The lowest band of a two-dimensional electron in a reversing magnetic field

H = −∂²/∂x² + (−i∂/∂y − A(x))² + V(x) acts in the continuum plane. The field B = A′ is −1 for x < 0, 2 for 0 < x < 1 and 1 for x > 1, and A(0) = 0. V is 0.5 for 0 < x < 1, and otherwise 0. Enclose E, the bottom of the spectrum.

Bounds are rounded outwards (lower ones down, upper ones up), and the least values of G and the parabolas' minima are rounded down. Gaps come from the printed numbers.

Here A = −x, 2x and x + 1 in turn. For ψ = e^(iky)f(x), the potential for f is (A − k)² + V, with lowest level E(k). The commutator of the two velocities gives H ≥ B + V ≥ −1. Dropping the field altogether gives 0.

From above, take f = 6 − x − x² on −3 < x < 2, and 0 elsewhere.
x | ∫f² | ∫f′² | ∫Af² | ∫A²f²
−3 to 0 | 711/10 | 21 | 1431/20 | 3564/35
0 to 1 | 811/30 | 13/3 | 709/30 | 3056/105
1 to 2 | 181/30 | 49/3 | 821/60 | 3284/105
The best k is ⟨A⟩ ≈ 1.04512, with energy 0.4000 + 1.5572 − 1.0923 + 0.1298 (the last from V), so E ≤ 0.995.

At k = 1, for any continuous F, expanding ∫(f′ + Ff)² ≥ 0 bounds E(k) by the least of G = F′ − F² + (A − 1)² + V.
x | F | G | least
below −2 | 0.74 + 0.9x | 1.3524 + 0.668x + 0.19x² | 0.776
−2 to −1.75 | 0.78 + 0.92x | 1.3116 + 0.5648x + 0.1536x² | 0.792
−1.75 to −1.5 | 0.71 + 0.88x | 1.3759 + 0.7504x + 0.2256x² | 0.751
−1.5 to −1.25 | 0.71 + 0.88x | 1.3759 + 0.7504x + 0.2256x² | 0.757
−1.25 to −1 | 0.66 + 0.84x | 1.4044 + 0.8912x + 0.2944x² | 0.750
−1 to −0.75 | 0.62 + 0.8x | 1.4156 + 1.008x + 0.36x² | 0.767
−0.75 to −0.5 | 0.56 + 0.72x | 1.4064 + 1.1936x + 0.4816x² | 0.782
−0.5 to −0.25 | 0.48 + 0.56x | 1.3296 + 1.4624x + 0.6864x² | 0.770
−0.25 to 0 | 0.42 + 0.32x | 1.1436 + 1.7312x + 0.8976x² | 0.766
0 to 0.25 | 0.42 + 0.24x | 1.5636 − 4.2016x + 3.9424x² | 0.759
0.25 to 0.5 | 0.31 + 0.68x | 2.0839 − 4.4216x + 3.5376x² | 0.757
0.5 to 0.75 | 0.27 + 0.76x | 2.1871 − 4.4104x + 3.4224x² | 0.766
0.75 to 1 | 0.3 + 0.72x | 2.13 − 4.432x + 3.4816x² | 0.764
above 1 | 0.12 + 0.9x | 0.8856 − 0.216x + 0.19x² | 0.859
So E(1) ≥ 0.750, against an uncertified estimate of 0.858.

Outside −2.5 ≤ k ≤ 4.5, |A − k| ≥ 2.5 for 0 ≤ x ≤ 1. Any zero of A − k then has 2.5 magnetic lengths of uniform field on each side. Cut out with Neumann ends, that oscillator starts above 0.98|B|, and the potential is higher everywhere else, so E(k) ≥ 0.98. In between, E(k) − k² is a minimum of functions linear in k, so it's concave and lies above its chords. Fine step potentials bound E(k) at each node:
k | E(k) ≥ | parabola below E back to the last node (rounded) | its minimum
−2.5 | 10.412 | – | –
0.3 | 1.149 | k² − 1.1082k + 1.3915 | 1.149 at 0.3
0.9 | 0.865 | k² − 1.67333k + 1.56100 | 0.860 at 0.84
1 | 0.857 | k² − 1.9800k + 1.8370 | 0.856 at 0.99
1.08 | 0.858 | k² − 2.0675k + 1.9245 | 0.855 at 1.034
1.2 | 0.866 | k² − 2.2133k + 2.0820 | 0.857 at 1.11
1.4 | 0.895 | k² − 2.4550k + 2.3720 | 0.865 at 1.23
1.6 | 0.930 | k² − 2.8250k + 2.8900 | 0.894 at 1.41
2 | 0.980 | k² − 3.4750k + 3.9300 | 0.911 at 1.74
2.6 | 0.998 | k² − 4.5700k + 6.1200 | 0.898 at 2.29
3.2 | 0.999 | k² − 5.7983k + 9.3137 | 0.908 at 2.90
3.8 | 0.999 | k² − 7.0000k + 13.1590 | 0.909 at 3.50
4.5 | 0.999 | k² − 8.3000k + 18.0990 | 0.876 at 4.15
The weakest stretch, 1 to 1.08, gives E ≥ 0.855.

Finite elements at k = 1.035 give E ≤ 0.85754. Adding nodes where the bound is weakest, with each E(k) bounded to five places:
nodes | weakest k | lower | gap/max abs(B) | seconds
2 | 1.67 | −7.0 | 3.9 | 0.9
4 | 0.80 | −0.5 | 0.68 | 1
7 | 1.44 | 0.66 | 0.099 | 2
11 | 1.63 | 0.843 | 0.0073 | 3
16 | 1.02 | 0.85741 | 6.5e-5 | 5
With 16 nodes, the parabolas stay above the unrounded upper bound outside [1, 1.08], so any minimizing k lies there.

At k = 1.035, ⟨x⟩ ≈ −0.74, ⟨(A − k)²⟩ ≈ 0.413 and E″ ≈ 0.78, and the regions hold 0.8060, 0.1671 and 0.0269 of the state (uncertified). The band dips at least 0.142 below the bulk Landau level 1.